Ground-state bootstrap of a Kerr oscillator with two- and four-photon driving

A bosonic mode a has, with no cut-off on the number of quanta,
  H = a†²a² + 2a†a + 3(a†² + a²) + 0.25(a†⁴ + a⁴) + (a†²a + a†a²).
Bound its lowest eigenvalue E₀ on both sides.

Bounds, including derived ones, are rounded outwards (lower ones down, upper ones up). Widths and growth factors come from the printed numbers, and keep two significant digits.

Means are taken in a ground state, averaged over complex conjugation, so they are real. The equation of motion is
  [a, H] = a†³ + 2a†a² + 2a†a + a² + 6a† + 2a
For y(m, n) = ⟨a†ᵐaⁿ⟩, stationarity is the recursion
  −n y(m + 3, n − 1) + 2(m − n) y(m + 1, n + 1) + m y(m − 1, n + 3) + (m − 2n) y(m + 1, n) + (2m − n) y(m, n + 1) − 1.5n(n − 1) y(m + 2, n − 2) − 6n y(m + 1, n − 1) + (m − n)(m + n + 1) y(m, n) + 6m y(m − 1, n + 1) + 1.5m(m − 1) y(m − 2, n + 2) − n(n − 1) y(m, n − 1) + m(m − 1) y(m − 1, n) − n(n − 2)(n − 1) y(m + 1, n − 3) − 3n(n − 1) y(m, n − 2) + 3m(m − 1) y(m − 2, n) + m(m − 2)(m − 1) y(m − 3, n + 1) − 0.25n(n − 3)(n − 2)(n − 1) y(m, n − 4) + 0.25m(m − 3)(m − 2)(m − 1) y(m − 4, n) = 0
Some of its first cases, as ⟨[O, H]⟩ = 0, are
  O = a: ⟨a³⟩ + 2⟨a†a²⟩ + ⟨a²⟩ + 2⟨a†a⟩ + 8⟨a⟩ = 0
  O = a²: 6⟨a†a³⟩ + 2⟨a³⟩ + 4⟨a†a²⟩ + 9⟨a²⟩ + 12⟨a†a⟩ + 2⟨a⟩ + 6 = 0
  O = a†a²: −⟨a⁵⟩ + 2⟨a†a⁴⟩ + 2⟨a†²a³⟩ + 3⟨a†²a²⟩ − 3⟨a³⟩ + 16⟨a†a²⟩ + 2⟨a†a⟩ + 6⟨a⟩ = 0
  O = a³: 6⟨a†a⁴⟩ + 3⟨a†²a³⟩ + 3⟨a⁴⟩ + 6⟨a†a³⟩ + 12⟨a³⟩ + 27⟨a†a²⟩ + 6⟨a²⟩ + 24⟨a⟩ = 0
No operator lowers the ground energy, so ⟨O†[H, O]⟩ ≥ 0:
  O = a: −⟨a⁴⟩ − 2⟨a†²a²⟩ − 3⟨a†a²⟩ − 6⟨a²⟩ − 2⟨a†a⟩ ≥ 0
  O = a†: ⟨a⁴⟩ + 2⟨a†²a²⟩ + 3⟨a†a²⟩ + 6⟨a²⟩ + 6⟨a†a⟩ + 4⟨a⟩ + 2 ≥ 0
  O = a†a: −4⟨a⁴⟩ − ⟨a†a²⟩ − 12⟨a²⟩ ≥ 0
  O = a²: −2⟨a†a⁵⟩ − 4⟨a†³a³⟩ − 6⟨a†²a³⟩ − 3⟨a⁴⟩ − 12⟨a†a³⟩ − 6⟨a†²a²⟩ − 2⟨a†a²⟩ − 6⟨a²⟩ ≥ 0
  O = a†²: 2⟨a†a⁵⟩ + 4⟨a†³a³⟩ + 6⟨a†²a³⟩ + 7⟨a⁴⟩ + 12⟨a†a³⟩ + 30⟨a†²a²⟩ + 30⟨a†a²⟩ + 30⟨a²⟩ + 48⟨a†a⟩ + 24⟨a⟩ + 12 ≥ 0

For a short certificate, H equals −4.67 + v†Gv, where the positive pivots of G's Gaussian elimination show that it is a sum of squares:
  v = (a², a†a, a†², a, a†, 1), G = [0.7103, −0.0268, 0.25, 0.181, −0.145, 1.6; −0.0268, 0.194, 0.0268, 0.4289, 0.372, −0.18; 0.25, 0.0268, 0.0957, 0.145, 0.0181, 0.543; 0.181, 0.4289, 0.145, 1.0462, 0.8034, 0.141; −0.145, 0.372, 0.0181, 0.8034, 0.737, −0.5492; 1.6, −0.18, 0.543, 0.141, −0.5492, 3.7416], pivots ≈ 0.71, 0.19, 9.1×10⁻⁴, 0.016, 6.3×10⁻⁴, 0.056
So E₀ ≥ −4.67.

By themselves, squares O†O with O above degree 2 add nothing, since their leading terms can't cancel. They count in the rows that impose both ⟨O†O⟩ ≥ 0 and ⟨O†[H, O]⟩ ≥ 0. The table has the least and greatest ⟨H⟩ that the constraints allow, for all O up to a degree, from exactly checked semidefinite duals. The width between them is relative to 1.07, the best upper bound's gain over the best coherent state, whose energy is about −2.995.

constraints | free moments | lower | upper | width | seconds
squares only | 8 | −4.593 | none | — | 0.01
both, degree 2 | 9 | −4.593 | −1.901 | 2.5 | 0.03
both, degree 3 | 12 | −4.161 | −3.603 | 0.52 | 0.04
both, degree 4 | 15 | −4.0622 | −3.916 | 0.14 | 0.08
both, degree 5 | 18 | −4.0606288 | −4.0583 | 0.0022 | 0.1
both, degree 6 | 21 | −4.06062769 | −4.06062768 | 9.3×10⁻⁹ | 0.5

A trial state with 70 oscillator states gives E₀ ≤ −4.06062768. With constraints left out at degree 5, each bound's distance from the opposite end of the best interval, [−4.06062769, −4.06062768], grows by the factor in brackets:

restriction | lower | upper
O above degree 2 only annihilates | −4.450 (×3.5×10⁵) | −2.491 (×670)
O above degree 2 has at most one creation operator | −4.396 (×3.0×10⁵) | −2.744 (×570)
⟨O†[H, O]⟩ ≥ 0 only to degree 4, stationarity kept | −4.0606328 (×4.6) | −3.956 (×45)
⟨O†O⟩ only to degree 4 | −4.0606298 (×1.9) | −4.012 (×21)

With ⟨H⟩ at most the trial state's energy, the constraints bound other means, beside uncertified values.

mean of | certified at degree 5 | an optimum with squares only
a†a | [1.81887, 1.81889] | 1.61
a†²a² | [4.74226, 4.74228] | 4.83
a† + a | [−0.57989, −0.57988] | −0.33
a†² + a² | [−2.98334, −2.98333] | −3.23

The best coherent state, rounded to a = −0.3 + 1.2i, gives E₀ ≤ −2.965. On the Fock states |0⟩, |1⟩, |2⟩, |4⟩, |5⟩,
  H = [0, 0, 3√2, 0.5√6, 0; 0, 2, √2, 0, 0.5√30; 3√2, √2, 6, 6√3, 0; 0.5√6, 0, 6√3, 20, 4√5; 0, 0.5√30, 0, 4√5, 30],
and the vector (1, 0.31, −0.95, 0.42, −0.14) gives E₀ ≤ −3.51. The ratio ⟨a†²a²⟩/⟨a†a⟩² is in [1.4334, 1.4335], so the quanta are bunched.